An expectation value from energy bounds for a well between two plateaus

(a) A particle on the line has H = −d²/dx² + V with V = 8 tanh⁴x + tanh x (ħ²/2m = 1). E₀ is its lowest energy. Enclose ⟨tanh x⟩₀, the average in the eigenstate of energy E₀.
(b) As in (a), with V = 8 tanh⁴x + 9 tanh x.

Bounds are rounded outwards (lower ones down, upper ones up). Gaps and percentages come from the rounded numbers as printed.

(a) Put t = tanh x ∈ (−1, 1), so that t′ = 1 − t² and V = 8t⁴ + t, which tends to 7 on the left and 9 on the right.

If H + λO ≥ e, then E₀ + λ⟨O⟩₀ ≥ e. With an upper bound on E₀, each sign of λ bounds ⟨O⟩₀ from one side. Here O = t. Take ψ = φ = e^(−x/4) sech²x, so that ψ′/φ = −2t − 1/4. Averaging over the normalized φ², (n + 4)⟨tⁿ⁺¹⟩ = n⟨tⁿ⁻¹⟩ − (1/2)⟨tⁿ⟩, so ⟨t⟩ = −1/8, ⟨t²⟩ = 17/80 and ⟨t⁴⟩ = 61/640. Then
  kinetic = ⟨4t² + t + 1/16⟩ = 17/20 − 1/8 + 1/16 = 63/80
  potential = ⟨8t⁴ + t⟩ = 61/80 − 1/8 = 51/80
and E₀ ≤ 63/80 + 51/80 = 57/40 = 1.425.

For real W(x), integrating ‖ψ′ + Wψ‖² by parts gives H = A†A + U, with A = d/dx + W and U = V + W′ − W². As A†A ≥ 0, H ≥ inf U, and a number lies under U if the difference can be written with no negative term.

With λ = 1, V becomes 8t⁴ + 2t. For W = 7t³/8 + 25t/16 + 1/2,
  W′ = −21t⁴/8 + 17t²/16 + 25/16 and W² = 49t⁶/64 + 175t⁴/64 + 7t³/8 + 625t²/256 + 25t/16 + 1/4
  U = −49t⁶/64 + 169t⁴/64 − 7t³/8 − 353t²/256 + 7t/16 + 21/16
  U − 2063/2048 = (t + 1/2)²[(t − 2/3)²[(1 − t)(49t/64 + 49/48) + 803/768] + (1393/4608 − 913t/3456)] + 17t²/1024 ≥ 0
so H + O ≥ 2063/2048 > 1.007. Hence ⟨O⟩₀ ≥ (2063/2048 − 1.425) = −4277/10240 > −0.418.

With λ = −1, V becomes 8t⁴. For W = 43t³/40 + 59t/40,
  W′ = −129t⁴/40 + 7t²/4 + 59/40 and W² = 1849t⁶/1600 + 2537t⁴/800 + 3481t²/1600
  U = −1849t⁶/1600 + 1283t⁴/800 − 681t²/1600 + 59/40
  U − 36/25 = (t² − 1/6)²(5849/4800 − 1849t²/1600) + 81t²/6400 + 199/172800 ≥ 0
so H − O ≥ 36/25 = 1.44. Hence ⟨O⟩₀ ≤ (36/25 − 1.425)/(−1) = −3/200 = −0.015.

So −0.418 ≤ ⟨tanh x⟩₀ ≤ −0.015, a gap of 91% of the observable's standard deviation (0.445). Numerically (uncertified) ⟨tanh x⟩₀ ≈ −0.1259. On the same scale the lower bound misses it by 66%, and the upper by 25%.

(b) Put t = tanh x ∈ (−1, 1), so that t′ = 1 − t² and V = 8t⁴ + 9t, which tends to −1 on the left and 17 on the right.

Take ψ = φ = e^(−5x/2) (sech x)^(7/2), so that ψ′/φ = −7t/2 − 5/2. Averaging over the normalized φ², (n + 7)⟨tⁿ⁺¹⟩ = n⟨tⁿ⁻¹⟩ − 5⟨tⁿ⟩, so ⟨t⟩ = −5/7, ⟨t²⟩ = 4/7 and ⟨t⁴⟩ = 43/105. Then
  kinetic = ⟨49t²/4 + 35t/2 + 25/4⟩ = 7 − 25/2 + 25/4 = 3/4
  potential = ⟨8t⁴ + 9t⟩ = 344/105 − 45/7 = −331/105
and E₀ ≤ 3/4 − 331/105 = −1009/420 < −2.402. That decimal is used below.

With λ = 1, V becomes 8t⁴ + 10t. For W = 37/25 − 13t²/5,
  W′ = 26t³/5 − 26t/5 and W² = 169t⁴/25 − 962t²/125 + 1369/625
  U = 31t⁴/25 + 26t³/5 + 962t²/125 + 24t/5 − 1369/625
  U + 49/15 = (t + 2/3)²[(t + 1)(31t/25 + 173/75) + 41/375] + (8t/3375 + 14/5625) ≥ 0
so H + O ≥ −49/15 > −3.267. Hence ⟨O⟩₀ ≥ (−49/15 + 2.402) = −1297/1500 > −0.865.

With λ = −1, V becomes 8t⁴ + 8t. For W = −2t² + 15t/16 + 13/8,
  W′ = 4t³ − 15t²/16 − 4t + 15/16 and W² = 4t⁴ − 15t³/4 − 1439t²/256 + 195t/64 + 169/64
  U = 4t⁴ + 31t³/4 + 1199t²/256 + 61t/64 − 109/64
  U + 361/200 = 4(t² + 31t/32 + 1/10)² + (83/640)(t + 57/83)² + 189/265600 ≥ 0
so H − O ≥ −361/200 = −1.805. Hence ⟨O⟩₀ ≤ (−361/200 + 2.402)/(−1) = −597/1000 = −0.597.

So −0.865 ≤ ⟨tanh x⟩₀ ≤ −0.597, a gap of 106% of the observable's standard deviation (0.252). Numerically (uncertified) ⟨tanh x⟩₀ ≈ −0.7140. On the same scale the lower bound misses it by 60%, and the upper by 46%.